Stability against breakup of charges (−3, +2, +2, −1) of masses (5, 2, 1, 1) in a plane

Four point charges move in a continuous plane, with H = Σ pᵢ²/2mᵢ + Σᵢ<ⱼ qᵢqⱼ/rᵢⱼ and ħ = 1. Particles 1 to 4 have charges −3, +2, +2, −1 and masses 5, 2, 1, 1. E is the bottom of the spectrum, at zero total momentum. Labels such as 12 name groups of particles. Is there a bound state, and by how much?

All bounds are rounded outwards (lower ones down, upper ones up). Percentages come from the printed numbers and, except the first trial function's, are rounded down.

By the HVZ theorem the continuum starts at the lowest breakup into two fragments. A trial energy proves binding only against lower bounds on those. A fragment with no attraction counts as 0, and a pair with attraction −g/r and ν = 1/mᵢ + 1/mⱼ has −2g²/ν. Triples are bounded below by a verified local energy (Barta) or by their pairs. Upper bounds come from Gaussians or from their own breakups. Rounded outwards:
12: g = 6, ν = 0.7, energy [−102.858, −102.857]
13: g = 6, ν = 1.2, energy −60
24: g = 2, ν = 1.5, energy [−5.334, −5.333]
34: g = 2, ν = 2, energy −4
123: [−115.846, −115.309], at least 12% below its pair 12
124: [−103.043, −102.857], not shown to be below its pair 12
134: [−60.102, −60.000], not shown to be below its pair 13
234: [−5.343, −5.333], not shown to be below its pair 24

The breakups are:
fragments | their charges | energy
123 + 4 | +1, −1 | [−115.846, −115.309]
12 + 34 | −1, +1 | [−106.858, −106.857]
124 + 3 | −2, +2 | [−103.043, −102.857]
13 + 24 | −1, +1 | [−65.334, −65.333]
134 + 2 | −2, +2 | [−60.102, −60.000]
234 + 1 | +3, −3 | [−5.343, −5.333]
14 + 23 | −4, +4 | 0
The lowest is 123 + 4. If the lowest breakup has oppositely charged fragments, their 1/r tail binds them. Here every breakup is of that type. So the system is bound whatever a trial function gives.

A first trial function is exp(−Σ aᵢⱼrᵢⱼ²), with a₁₂ = 110, a₁₃ = 5.5, a₂₄ = 0.39, a₃₄ = 0.40 and the rest zero. Its kinetic energy is Σaν ≈ (110 × 0.7 + 5.5 × 1.2 + 0.39 × 1.5 + 0.40 × 2) ≈ 85.0. Each ⟨1/r⟩ is √(2π/Ω), where Ω is the pair's resistance in a network of conductances aᵢⱼ: Ω₁₂ = 0.009075, Ω₁₃ = 0.1755, Ω₁₄ = 1.313, Ω₂₃ = 0.1840, Ω₂₄ = 1.313, Ω₃₄ = 1.311. The potential energy is −6 × 26.31 − 6 × 5.983 + 3 × 2.188 + 4 × 5.844 − 2 × 2.188 − 2 × 2.189 ≈ −172.6. The total, about −87.6, is 24% short of −115.846.

Sums of such Gaussians, with every aᵢⱼ locally optimized as a random search adds terms, under a growing cap on their widths, give in ball arithmetic the upper bounds U. Margins are relative, and rounded down.
Gaussians | U | margin below −115.846 | below −115.309 (no proof) | seconds
1 | −87.7 | −24.3% | −24.0% | 0.02
3 | −108.3 | −6.52% | −6.08% | 0.06
8 | −115.1 | −0.644% | −0.182% | 0.2
20 | −116.655 | 0.698% | 1.16% | 0.6
60 | −117.038 | 1.02% | 1.49% | 1.6
200 | −117.088 | 1.07% | 1.54% | 7.6

U first passes −115.846 with 20 Gaussians. The system is bound, by at least 1.24. A separate splitting of H into triples gives E ≥ −119.15, so the binding energy is at most 3.85.

In the last trial state (⟨1/r⟩ is rounded so as to raise the energy, and ⟨r⟩ is uncertified):
pairs | qᵢqⱼ | ⟨1/r⟩ | ⟨r⟩ | ⟨r⟩ of the pair alone
12 | −6 | 32.388 | 0.0637 | 0.0583
13 | −6 | 11.790 | 0.189 | 0.100
14 | +3 | 2.8663 | 0.604 | –
23 | +4 | 8.6589 | 0.205 | –
24 | −2 | 2.9571 | 0.605 | 0.375
34 | −2 | 3.2122 | 0.606 | 0.500